Quenched free energy of a disordered monomer–dimer gas on a ladder

Dimers cover bonds of an infinite two-leg ladder without sharing sites. A step adds a rung, with weight u for a dimer on it, and x for each dimer from it to the next rung. Steps are independently of type A with (x, u) = (1, 3) or B with (x, u) = (6, 2), equally likely. Bound γ = lim ⟨ln Z⟩/N = −βf per step.

Bounds are rounded outwards (lower ones down, upper ones up), as are the least and greatest ratios below. Gaps come from the printed numbers.

The state is the number of dimers that reach forward, 0, 1 or 2. From the old state (row) to the new (column), the transfer matrices are A = [4 2 1; 1 1 0; 1 0 0] and B = [3 12 36; 1 6 0; 1 0 0].

By Jensen, averaging Z itself bounds γ from above: (1/2)A + (1/2)B = [7 14 37; 2 7 0; 2 0 0]/2 has the characteristic polynomial 4λ³ − 28λ² − 53λ + 259 and top eigenvalue 7.62396, so γ ≤ 2.0313. Multiplying each type's matrix by some c > 0 only adds ⟨ln c⟩ to γ, but can improve this annealed bound (Morita). Annealing shifts the types' frequencies to 0.347 and 0.653, and c = (2, 1) counters that. It gives [11 16 38; 3 8 0; 3 0 0]/2, with eigenvalue (13 + √777)/4 ≈ 10.2187, and subtracting (1/2) ln 2 leaves γ ≤ 1.9777. Such weights on runs of 2, 3 and 4 steps give 1.97489, 1.974408 and 1.974354. From below, ln Z is convex in the entries' logarithms, so each entry may be replaced by its geometric mean: [3.4641 4.8990 6; 1 2.4495 0; 1 0 0] has eigenvalue 5.9005, and γ ≥ 1.7750.

End the product of matrices with the column e = (4, 1, 1), which doesn't change γ. A step M after the k steps W multiplies Z by a weighted mean of the ratios of WMe's components to We's, whatever came earlier. So the mean logarithms of the least and greatest ratio bound γ.
k = 0: Ae = (19, 5, 4): 4 to 5; Be = (60, 10, 4): 4 to 15. So ln 4 ≤ γ ≤ (1/2) ln 5 + (1/2) ln 15, or 1.386 ≤ γ ≤ 2.159.
k = 1: AAe = (90, 24, 19): 90/19 to 24/5; ABe = (264, 70, 60): 264/19 to 15; BAe = (261, 49, 19): 87/20 to 49/10; BBe = (444, 120, 60): 37/5 to 15. So (1/4) ln(90/19) + (1/4) ln(264/19) + (1/4) ln(87/20) + (1/4) ln(37/5) ≤ γ ≤ (1/4) ln(24/5) + (1/2) ln 15 + (1/4) ln(49/10), or 1.914 ≤ γ ≤ 2.144.
k = 2: AAAe = (427, 114, 90): 90/19 to 19/4; AABe = (1256, 334, 264): 264/19 to 628/45; ABAe = (1161, 310, 261): 87/20 to 31/7; ABBe = (2076, 564, 444): 37/5 to 282/35; BAAe = (1242, 234, 90): 90/19 to 234/49; BABe = (3792, 684, 264): 264/19 to 1264/87; BBAe = (2055, 555, 261): 87/20 to 685/148; BBBe = (4932, 1164, 444): 37/5 to 411/37. So 1.914 ≤ γ ≤ 1.994.
k = 3: AAAAe = (2026, 541, 427): 427/90 to 541/114; AAABe = (5956, 1590, 1256): 265/19 to 628/45; AABAe = (5525, 1471, 1161): 387/88 to 4.405; AABBe = (9876, 2640, 2076): 7.863 to 7.905; ABAAe = (5526, 1476, 1242): 138/29 to 738/155; ABABe = (16800, 4476, 3792): 14.438 to 1264/87; ABBAe = (9591, 2610, 2055): 4.619 to 685/148; ABBBe = (22500, 6096, 4932): 508/47 to 411/37; BAAAe = (5889, 1111, 427): 4.741 to 4.748; BAABe = (17280, 3260, 1256): 320/23 to 628/45; BABAe = (16599, 3021, 1161): 4.377 to 53/12; BABBe = (28980, 5460, 2076): 7.642 to 455/57; BBAAe = (9774, 2646, 1242): 4.756 to 882/185; BBABe = (29088, 7896, 3792): 14.154 to 1264/87; BBBAe = (22221, 5385, 2055): 4.505 to 685/148; BBBBe = (44748, 11916, 4932): 9.072 to 411/37. The unrounded ratios give 1.968 ≤ γ ≤ 1.991.

Gaps are relative to the plain annealed bound's excess over the last row's midpoint, 0.0570.
k | sequences | γ ≥ | γ ≤ | gap | time
3 | 16 | 1.968 | 1.991 | 40% | <0.01 s
4 | 32 | 1.9686 | 1.9763 | 14% | <0.01 s
5 | 64 | 1.9737 | 1.9760 | 4.0% | <0.01 s
6 | 128 | 1.97381 | 1.97453 | 1.3% | <0.01 s
7 | 256 | 1.97428 | 1.97450 | 0.39% | <0.01 s
8 | 512 | 1.974294 | 1.974361 | 0.12% | <0.01 s
10 | 2,048 | 1.9743381 | 1.9743443 | 0.011% | <0.01 s
12 | 8,192 | 1.97434217 | 1.97434275 | 0.0010% | 0.04 s

The periodic chain AB = [15 60 144; 4 18 36; 3 12 36] grows at 2.0753 per step, above γ. Long pure stretches, with eigenvalues 4.7448 and 9.8142, give 1.9204, below γ.